Blume–Capel model on the checkerboard lattice, with J₁, J₂, J₃ and D

The infinite checkerboard lattice consists of the integer points (x, y) with x + y odd, with metric R² = x² + y². Only symmetries that also keep the grid of points with x and y both even count. Each site has a spin S = 0 or ±1, and H = Σ J SᵢSⱼ + Σ D Sᵢ², counting each pair once, with couplings labelled by symmetry class.

class | R² | example | pairs per site
1 | 2 | (1,0) to (0,1) | 2
2 | 4 | (−1,0) to (1,0) | 1
3 | 8 | (−1,0) to (1,2) | 2

Bound the ground-state energy per site, E₀, for (J₁, J₂, J₃, D) = (10, 1, 4, 12), (8, −3, 4, 7), (−12, 2, 5, 14), (−5, 1, 2, 2), (3, 1, 1, 2), (4, 3, 1, 2) and (1, −1, 1, 2).

With spatial averages Q = ⟨S²⟩ and C = ⟨SᵢSⱼ⟩, the energy per site is E = 2J₁C₁ + J₂C₂ + 2J₃C₃ + DQ. An inequality that holds in every state of a small cluster can be averaged over all the cluster's symmetry images. That makes it a linear constraint on these moments in any configuration, periodic or not. Below, a, b, c, … are the values on a cluster's sites, in order, and brackets give the classes of their pairs. Each step adds a constraint that the last optimum violates, and minimizes E again. The steps were picked from a wider search, with the final certificate known.

For (10, 1, 4, 12), E = 12Q + 20C₁ + C₂ + 8C₃. Term by term, E ≥ −29 at the moments (Q, C₁, C₂, C₃) = (0, −1, −1, −1).
On the pair a (1,0), b (0,1) [in class 1], a² + b² + 2ab ≥ 0 in all 3² states, so L₁ = Q + C₁ ≥ 0. It was −1 at the last optimum; now linear programming gives E ≥ −17 at (1, −1, −1, −1).
On the straight row a (0,−1), b (1,0), c (2,1) [ab, bc in class 1; ac in 3], a² + 2b² + c² + 3ab + 2ac + 3bc ≥ 0 in all 3³ states, so L₂ = 2Q + 3C₁ + C₃ ≥ 0. It was −2; now E ≥ −11/3 at (1, −1/3, −1, −1).
On the sites of L₂, a² + c² + ab + 2ac + bc ≥ 0 in all 3³ states, so L₃ = Q + C₁ + C₃ ≥ 0. It was −1/3; now E ≥ −3 at (1, −1/2, −1, −1/2).
On (−1,0), (1,0), (0,1) [ac, bc in 1; ab in 2], ab + ac + bc ≥ −1 in all 3³ states, so L₄ = 1 + 2C₁ + C₂ ≥ 0. It was −1; now E ≥ −2 at (1, −1/2, 0, −1/2).
On the sites of L₂, ab + ac + bc ≥ −1 in all 3³ states, so L₅ = 1 + 2C₁ + C₃ ≥ 0. It was −1/2; now E ≥ −5/3 at (2/3, −1/3, −1/3, −1/3).
On the square a (0,−1), b (−1,0), c (1,0), d (0,1), add these lines, whose means follow the arrows:
  a² + b² + c² + d² → 4Q
  2(ab + ac + bd + cd) → 8C₁
  2(ad + bc) → 4C₂
Over 3⁴ states the least sum is 0, so L₆ = Q + 2C₁ + C₂ ≥ 0. It was −1/3; now E ≥ −4/3 at (2/3, −1/3, 0, −1/3).
On a (0,−1), b (−1,0), c (1,0), d (3,0), e (0,1), f (1,2), add:
  3(b² + e²) + 2f² + a² + c² → 10Q
  6be + 4ef + 3ab + 2(ac + ce) → 17C₁
  3ae + 2bc − cd → 4C₂
  4bf + df → 5C₃
  af − ad → 0, in a further class 4, with R² = 10
Over 3⁶ states the least sum is 0, so L₇ = 10Q + 17C₁ + 4C₂ + 5C₃ ≥ 0. It was −2/3; now E ≥ −7/6 at (2/3, −1/3, 1/6, −1/3).
The certificate is E + 7/6 = (47/12)L₂ + (5/3)L₃ + (7/6)L₅ + (1/4)L₇, in which no term is negative. From above, a search of periodic cells suggests S = −1 where y ≡ 0 mod 3; S = +1 for 2; otherwise S = 0 (6-site cell). Per cell SᵢSⱼ sums to −4 over 12, 1 over 6 and −4 over 12 pairs, which matches the optimum, so E₀ = −7/6.
Relative to the ordering energy (a uniformly random configuration’s energy minus this one’s), 8 + 7/6 = 55/6, the gap went 304%, 173%, 27%, 20%, 9.1%, 5.5%, 1.8%, 0, and dropping one constraint reopens it to 21% (L₂), 9.1% (L₃), 6.4% (L₅) or 1.8% (L₇). For general couplings the multipliers are (8J₁ − 17J₂ − 16J₃ + 4D)/12 on L₂, (J₂ + 8J₃ + D − 4J₁)/3 on L₃, (4J₁ − J₂ + 4J₃ − 4D)/6 on L₅ and J₂/4 on L₇. Varying J₂ alone, the proof holds for 0 ≤ J₂ ≤ 64/17.

For (8, −3, 4, 7), E = 7Q + 16C₁ − 3C₂ + 8C₃. With L₁ to L₇, E ≥ −19/3 at (2/3, −1/3, 1, −1/3).
On (−1,0), (1,0) [in class 2], the integer N = a−b has ⟨N⟩ = 0 and ⟨N²⟩ = 2Q − 2C₂, so N(N−1) ≥ 0 gives L₈ = Q − C₂ ≥ 0. It was −1/3; now E ≥ −16/3 at (2/3, −1/3, 2/3, −1/3).
On a (−1,0), b (1,0), c (0,1), d (2,1), e (−1,2), f (1,2), add:
  4(b² + f²) + 2c² + a² + e² → 12Q
  4(bc + cf) + 2(bd + df) → 12C₁
  −3(ab + ef) → −6C₂
  3(af + be) → 6C₃
  2cd − 2ae → 0, in a further class 2′, with R² = 4
Over 3⁶ states the least sum is 0, so L₉ = 2Q + 2C₁ − C₂ + C₃ ≥ 0. It was −1/3; now E ≥ −13/3 at (2/3, −1/3, 1/3, −1/3).
On a (0,−1), b (−1,0), c (1,0), d (0,1), e (2,1), f (1,2), add:
  5(a² + b² + c² + d²) + 4(e² + f²) → 28Q
  10(ac + bd) + 9(ce + df) + 4ef − 4(ab + cd) → 34C₁
  −4(ad + bc) → −8C₂
  9(ae + bf) → 18C₃
Over 3⁶ states the least sum is 0, so L₁₀ = 14Q + 17C₁ − 4C₂ + 9C₃ ≥ 0. It was −2/3; now E ≥ −17/4 at (3/4, −1/2, 1/2, 0).
The certificate is E + 17/4 = (1/8)L₂ + (17/4)L₅ + (5/2)L₉ + (1/8)L₁₀. Take S = 0 where y ≡ 1, 5 mod 8; S = −1 for 0, 3, 6; otherwise S = +1 (8-site cell). Per cell SᵢSⱼ sums to −8 over 16, 4 over 8 and 0 over 16 pairs, which matches the optimum, so E₀ = −17/4.
Relative to the ordering energy, 14/3 + 17/4 = 107/12, the gap went 23%, 12%, 0.93%, 0, and dropping one constraint reopens it to 0.19% (L₂), 17% (L₅), 4.7% (L₉) or 0.93% (L₁₀). As C₁ = −1/2 + (3/4)L₂ + (1/2)L₅ + L₉ − (1/4)L₁₀, any configuration within ε of E₀ has −1/2 − 2ε ≤ C₁ ≤ −1/2 + 6ε.

For (−12, 2, 5, 14), E = 14Q − 24C₁ + 2C₂ + 10C₃. With L₁ to L₁₀, E ≥ −36 at (0, 1, −1, −1).
On the sites of L₁, (a−b)(a−b−1) ≥ 0 gives L₁₁ = Q − C₁ ≥ 0. It was −1; now E ≥ −22 at (1, 1, −1, −1).
On the sites of L₂, (a−2b+c)(a−2b+c−1) ≥ 0 gives L₁₂ = 3Q − 4C₁ + C₃ ≥ 0. It was −2; now E ≥ −10 at (1, 1/2, −1, −1).
On the sites of L₂, a² + 2b² + c² − 3ab + 2ac − 3bc ≥ 0 in all 3³ states, so L₁₃ = 2Q − 3C₁ + C₃ ≥ 0. It was −1/2; now E ≥ −6 at (1, 1/3, −1, −1).
On the sites of L₂, a² + c² − ab + 2ac − bc ≥ 0 in all 3³ states, so L₁₄ = Q − C₁ + C₃ ≥ 0. It was −1/3; now E ≥ −5 at (1, 1/2, −1, −1/2).
On the sites of L₄, ab − ac − bc ≥ −1 in all 3³ states, so L₁₅ = 1 − 2C₁ + C₂ ≥ 0. It was −1; now E ≥ −3 at (1, 1/2, 0, −1/2).
On the sites of L₂, −ab + ac − bc ≥ −1 in all 3³ states, so L₁₆ = 1 − 2C₁ + C₃ ≥ 0. It was −1/2; now E ≥ −8/3 at (2/3, 1/3, −1/3, −1/3).
On the sites of L₇, add:
  3(b² + e²) + 2f² + a² + c² → 10Q
  −2(ac + ce) − 3ab − 4ef − 6be → −17C₁
  3ae + 2bc − cd → 4C₂
  4bf + df → 5C₃
  ad − af → 0, in class 4
Over 3⁶ states the least sum is 0, so L₁₇ = 10Q − 17C₁ + 4C₂ + 5C₃ ≥ 0. It was −2; now E ≥ −5/3 at (2/3, 1/3, 1/6, −1/3).
The certificate is E + 5/3 = (19/6)L₁₃ + (8/3)L₁₄ + (5/3)L₁₆ + (1/2)L₁₇. Take S = −1 where y ≡ 0, 1 mod 6; S = +1 for 3, 4; otherwise S = 0 (6-site cell). Per cell SᵢSⱼ sums to 4 over 12, 1 over 6 and −4 over 12 pairs, which matches the optimum, so E₀ = −5/3.
Relative to the ordering energy, 28/3 + 5/3 = 11, the gap went 312%, 185%, 76%, 39%, 30%, 12%, 9.1%, 0, and dropping one constraint reopens it to 5.8% (L₁₃), 6.9% (L₁₄), 7.6% (L₁₆) or 9.1% (L₁₇). The simpler choice of S = 0 everywhere has moments (0, 0, 0, 0), so the certificate's nonzero term is L₁₆ = 1, and it lies (5/3)·1 = 5/3 above the lower bound.

For (−5, 1, 2, 2), E = 2Q − 10C₁ + C₂ + 4C₃. With L₁ to L₁₇, E ≥ −10/3 at (5/6, 2/3, 1/3, 1/3).
On the square a (0,−1), b (−1,0), c (1,0), d (0,1) [ab, ac, bd, cd in 1; ad, bc in 2], N = b+c−a−d has ⟨N⟩ = 0 and ⟨N²⟩ = 4Q − 8C₁ + 4C₂, so N(N−1) ≥ 0 gives L₁₈ = Q − 2C₁ + C₂ ≥ 0. It was −1/6; now E ≥ −13/4 at (3/4, 1/2, 1/4, 0).
The certificate is E + 13/4 = (1/8)L₁₃ + (13/4)L₁₆ + (1/8)L₁₇ + (1/2)L₁₈. Take S = 0 where y ≡ 0, 4 mod 8; S = −1 for 1, 2, 3; otherwise S = +1 (8-site cell). Per cell SᵢSⱼ sums to 8 over 16, 2 over 8 and 0 over 16 pairs, which matches the optimum, so E₀ = −13/4.
Relative to the ordering energy, 4/3 + 13/4 = 55/12, the gap went 1.8%, 0, and dropping one constraint reopens it to 0.36% (L₁₃), 33% (L₁₆), 1.8% (L₁₇) or 1.8% (L₁₈). For general couplings the multipliers are (D − 12J₁ − 13J₂ − 24J₃)/8 on L₁₃, (−4J₁ − J₂ − 3D)/4 on L₁₆, (4J₁ + 3J₂ + 8J₃ + D)/8 on L₁₇ and (−4J₁ − J₂ − 8J₃ − D)/2 on L₁₈. Varying J₃ alone, the proof holds for 15/8 ≤ J₃ ≤ 49/24. Below 15/8 the structure is beaten by S = −1 everywhere, with moments (1, 1, 1, 1).

For (3, 1, 1, 2), E = 2Q + 6C₁ + C₂ + 2C₃. With L₁ to L₁₈, E ≥ −5/4 at (3/4, −1/2, 1/4, 0).
The certificate is E + 5/4 = (1/8)L₂ + (5/4)L₅ + (1/2)L₆ + (1/8)L₇. Take S = 0 where y ≡ 0, 4 mod 8; S = −1 for 1, 3, 6; otherwise S = +1 (8-site cell). Per cell SᵢSⱼ sums to −8 over 16, 2 over 8 and 0 over 16 pairs, which matches the optimum, so E₀ = −5/4.
Relative to the ordering energy, 4/3 + 5/4 = 31/12, dropping one constraint reopens the gap to 0.65% (L₂), 19% (L₅), 3.2% (L₆) or 3.2% (L₇). As Q = 3/4 + (1/8)L₂ − (3/4)L₅ − (1/2)L₆ + (1/8)L₇, any configuration within ε of E₀ has 3/4 − ε ≤ Q ≤ 3/4 + ε.

For (4, 3, 1, 2), E = 2Q + 8C₁ + 3C₂ + 2C₃. With L₁ to L₁₈, E ≥ −3 at (1, 0, −1, −1).
The certificate is E + 3 = L₅ + 3L₆ + (1 − Q) + (1 + C₃). Take S = −1 at (1,0), (0,1), (2,1), (1,2); otherwise S = +1, with periods (4,0), (0,4) (8-site 2×2 cell). Per cell SᵢSⱼ sums to 0 over 16, −8 over 8 and −16 over 16 pairs, which matches the optimum, so E₀ = −3.
The simpler choice of S = −1 where y ≡ 0 mod 3; S = +1 for 2; otherwise S = 0 (6-site cell) has moments (2/3, −1/3, 1/6, −1/3), so the certificate's nonzero terms are L₆ = 1/6, 1 − Q = 1/3 and 1 + C₃ = 2/3, and it lies 3·(1/6) + 1/3 + 2/3 = 3/2 above the lower bound.

For (1, −1, 1, 2), E = 2Q + 2C₁ − C₂ + 2C₃. With L₁ to L₁₈, E ≥ −1 at (1, 0, 1, −1).
The certificate is E + 1 = 2L₃ + (1 − C₂). Take S = −1 at (1,0), (3,0), (0,1), (0,3); otherwise S = +1, with periods (4,0), (0,4) (8-site 2×2 cell). Per cell SᵢSⱼ sums to 0 over 16, 8 over 8 and −16 over 16 pairs, which matches the optimum, so E₀ = −1.
For general couplings the multipliers are 4J₃ − 2J₁ on L₃, 2J₁ − 2J₃ on L₅, 2J₁ − 4J₃ + D on L₈ and 4J₃ − 2J₁ − J₂ − D on (1 − C₂). Varying D alone, the proof holds for 2 ≤ D ≤ 3. Above 3 the structure is beaten by S = 0 everywhere, with moments (0, 0, 0, 0).

The searches whose results were kept took 0.5 s.